Eleven neutrons in the 0j15/2 shell with an attraction in J = 12 pairs alone: bounds on the lowest I = 3/2 level

Eleven neutrons occupy one j = 15/2 orbit, a finite basis of 16 states. In MeV,
H = −n₁₂,
where n_J counts the pairs of angular momentum J = 0, 2, …, 14. The lowest level thus has as many J = 12 pairs as its quantum numbers permit. Bound E, the lowest of the four levels with total spin I = 3/2.

Bounds are rounded outwards (lower ones down, upper ones up), and the certificate's collected terms down. Gaps and percentages come from the printed numbers.

⟨H⟩ depends only on the mean n_J ≥ 0, so minimizing it under any conditions that every state obeys bounds E from below. There are 11·10/2 = 55 pairs, so E ≥ 55·(−1) = −55. Written as a sum over pairs, I² fixes X = 6 n₂ + 20 n₄ + 42 n₆ + 72 n₈ + 110 n₁₀ + 156 n₁₂ + 210 n₁₄ at I(I + 1) + 11·9·j(j + 1) = 15/4 + 25245/4 = 6315. These sum rules give −40.49, at n₀ = 755/52 and n₁₂ ≈ 40.48.

The square of the rank-k multipole operator (k = 2, …, 15) can't be negative. Recoupled into pairs, it is G_k = 11 + 2 Σ R_k(J) n_J ≥ 0, with R_k(J) = −16{15/2 15/2 J; 15/2 15/2 k} (a 6j symbol). The five holes form pairs too. In a channel of w = 2J + 1 states, reordering the operators counts h_J = n_J + w(1 − 2·11/16) ≥ 0 of them, so n₀ ≥ 3/8, n₂ ≥ 15/8, n₄ ≥ 27/8, n₆ ≥ 39/8, n₈ ≥ 51/8, n₁₀ ≥ 63/8, n₁₂ ≥ 75/8 and n₁₄ ≥ 87/8. With v particles unpaired (the seniority), the quasi-spin Casimir gives n₀ = (11 − v)(7 − v)/32. The levels divide into 1 with v = 3 and 3 with v = 5, so n₀ ≤ 1.

Of these 23 inequalities the minimum violates 13. Each step imposes the violated one that raises the bound most. Only the closest runners-up are named, and bounds come from the unrounded minima.
1. Imposing n₁₄ ≥ 87/8 gives E ≥ −25.85, at n₀ ≈ 18.28, n₁₂ ≈ 25.84 and n₁₄ = 87/8. In its place, G₃ (which was −45) would give −34.45, n₁₀ ≥ 63/8 would give −34.93 and n₈ ≥ 51/8 would give −37.54.
2. G₃ = 11 − (881790 n₀ + 642694 n₂ + 194470 n₄ − 236642 n₆ − 400722 n₈ − 164970 n₁₀ + 294294 n₁₂ + 248430 n₁₄)/440895 is −48.9 there. Imposing G₃ ≥ 0 gives E ≥ −20.00, at n₄ ≈ 4.58, n₆ ≈ 19.55, n₁₂ ≈ 19.99 and n₁₄ = 87/8. In its place, n₁₀ ≥ 63/8 would give −20.29, G₁₅ (which was −26) would give −22.77 and n₈ ≥ 51/8 would give −22.90.
3. Imposing n₁₀ ≥ 63/8 gives E ≥ −16.00, at n₄ ≈ 8.20, n₆ ≈ 12.06, n₁₀ = 63/8, n₁₂ ≈ 15.99 and n₁₄ = 87/8. In its place, G₄ (which was −11) would give −18.25.
4. Imposing n₈ ≥ 51/8 gives E ≥ −15.02, at n₄ ≈ 11.83, n₆ ≈ 3.03, n₈ = 51/8, n₁₀ = 63/8, n₁₂ ≈ 15.01 and n₁₄ = 87/8. In its place, G₁₄ (which was −4.3) would give −15.86.
5. Imposing n₂ ≥ 15/8 gives E ≥ −14.90, at n₂ = 15/8, n₄ ≈ 8.15, n₆ ≈ 4.95, n₈ = 51/8, n₁₀ = 63/8, n₁₂ ≈ 14.90 and n₁₄ = 87/8. In its place, n₆ ≥ 39/8 would give −14.91.
6. Imposing n₀ ≥ 3/8 gives E ≥ −14.86, at n₀ = 3/8, n₂ = 15/8, n₄ ≈ 7.23, n₆ ≈ 5.54, n₈ = 51/8, n₁₀ = 63/8, n₁₂ ≈ 14.86 and n₁₄ = 87/8. In its place, G₈ (which was −1.3) would give −14.86.
Now all 23 hold. For a certificate, subtract the conditions with rounded multipliers, collect terms, and give all 55 pairs the lowest coefficient:
H ≥ H − 1.3661 h₁₄ − 0.15946 G₃ − 0.50787 h₁₀ − 0.15328 h₈ − 0.062889 h₂ − 0.10684 h₀ + 0.0070875 (X − 6315)
≥ −26.5207 + 0.2120 n₀ + 0.2120 n₂ + 0.2120 n₄ + 0.2120 n₆ + 0.2120 n₈ + 0.2120 n₁₀ + 0.2120 n₁₂ + 0.2121 n₁₄
≥ −26.5207 + 55·0.2120 ≥ −14.87. The unrounded certificate, which isn't printed, proves the stronger −14.86.
Leaving out one group at a time, the linear program falls to −18.49 without the hole pairs and to −15.40 without the odd-rank G_k, and can spare seniority or the even-rank G_k.

Trial states in this sector bound E from above. The one of seniority 3, with n_J ≈ 1.00, 2.15, 3.75, 6.76, 8.58, 9.97, 10.29, 12.49, gives E ≤ −10.29. One of greatest G₂, with n_J ≈ 0.40, 2.80, 4.97, 6.14, 8.27, 9.03, 10.36, 13.03, gives E ≤ −10.36. The best I = 3/2 vector in 188 determinants (0.2 s), with n_J ≈ 0.43, 2.16, 4.39, 6.20, 8.02, 10.65, 12.14, 11.00, gives E ≤ −12.14. The best vector's excess of 2.73 MeV over −14.87 comes from the certificate's terms (multiplier times value in the unrounded state), led by 0.50787·2.77 for h₁₀ (52%), 0.15946·5.35 for G₃ (31%), 0.15328·1.65 for h₈ (9%) and 1.3661·0.129 for h₁₄ (6%). The other 2% is rounding and smaller terms.

For O of the form a†a†a† (T1) or a†a†a (T2), the three-body terms of O†O + OO† ≥ 0 cancel, which leaves 40 matrix conditions on the n_J, of size ≤ 8. Step 6 violates 15, above all T2 at rank 3/2. That one implies 234 n₀ − 24 n₂ − 32 n₄ + 116 n₆ − 14 n₈ + 68 n₁₀ − 64 n₁₂ − 12 n₁₄ ≥ 0, where step 6 has −181, and this cut alone gives −14.82. With all 40, a minimum (uncertified) has n_J ≈ 0.38, 1.88, 5.58, 7.34, 6.56, 7.96, 14.44, 10.88.
conditions | E ≥ | gap | time
sum rules | −40.49 | 4169% | <1 ms
linear program | −14.86 | 400% | 4 ms
+ T1 | −14.86 | 400% | 40 ms
+ T2 | −14.44 | 338% | 80 ms
Gaps to the upper bound are shares of the 0.68 MeV of binding below −11.46, the mean energy of all states. So −14.44 ≤ E ≤ −12.14 MeV, with the lower bound from the T2 row, whose own certificate isn't printed.

Nearby spins have these numbers of levels, two lower bounds and upper bound.
I | levels | linear program | + T1, T2 | E ≤
1/2 | 2 | −14.84 | −14.40 | −11.46
3/2 | 4 | −14.86 | −14.44 | −12.14
5/2 | 6 | −14.90 | −14.49 | −13.65
7/2 | 8 | −14.95 | −14.55 | −13.28
9/2 | 9 | −15.01 | −14.60 | −12.78
11/2 | 11 | −15.09 | −14.66 | −13.15
13/2 | 11 | −15.18 | −14.72 | −12.88
15/2 | 13 | −15.29 | −14.79 | −13.76
A further trial vector, of unrestricted spin, puts the ground state at or below −13.95. Run on all 27 possible spins, listed or not, the linear program excludes none. Adding T1 and T2 leaves I ≤ 43/2, the least bound among the rest being −13.89 at I = 45/2.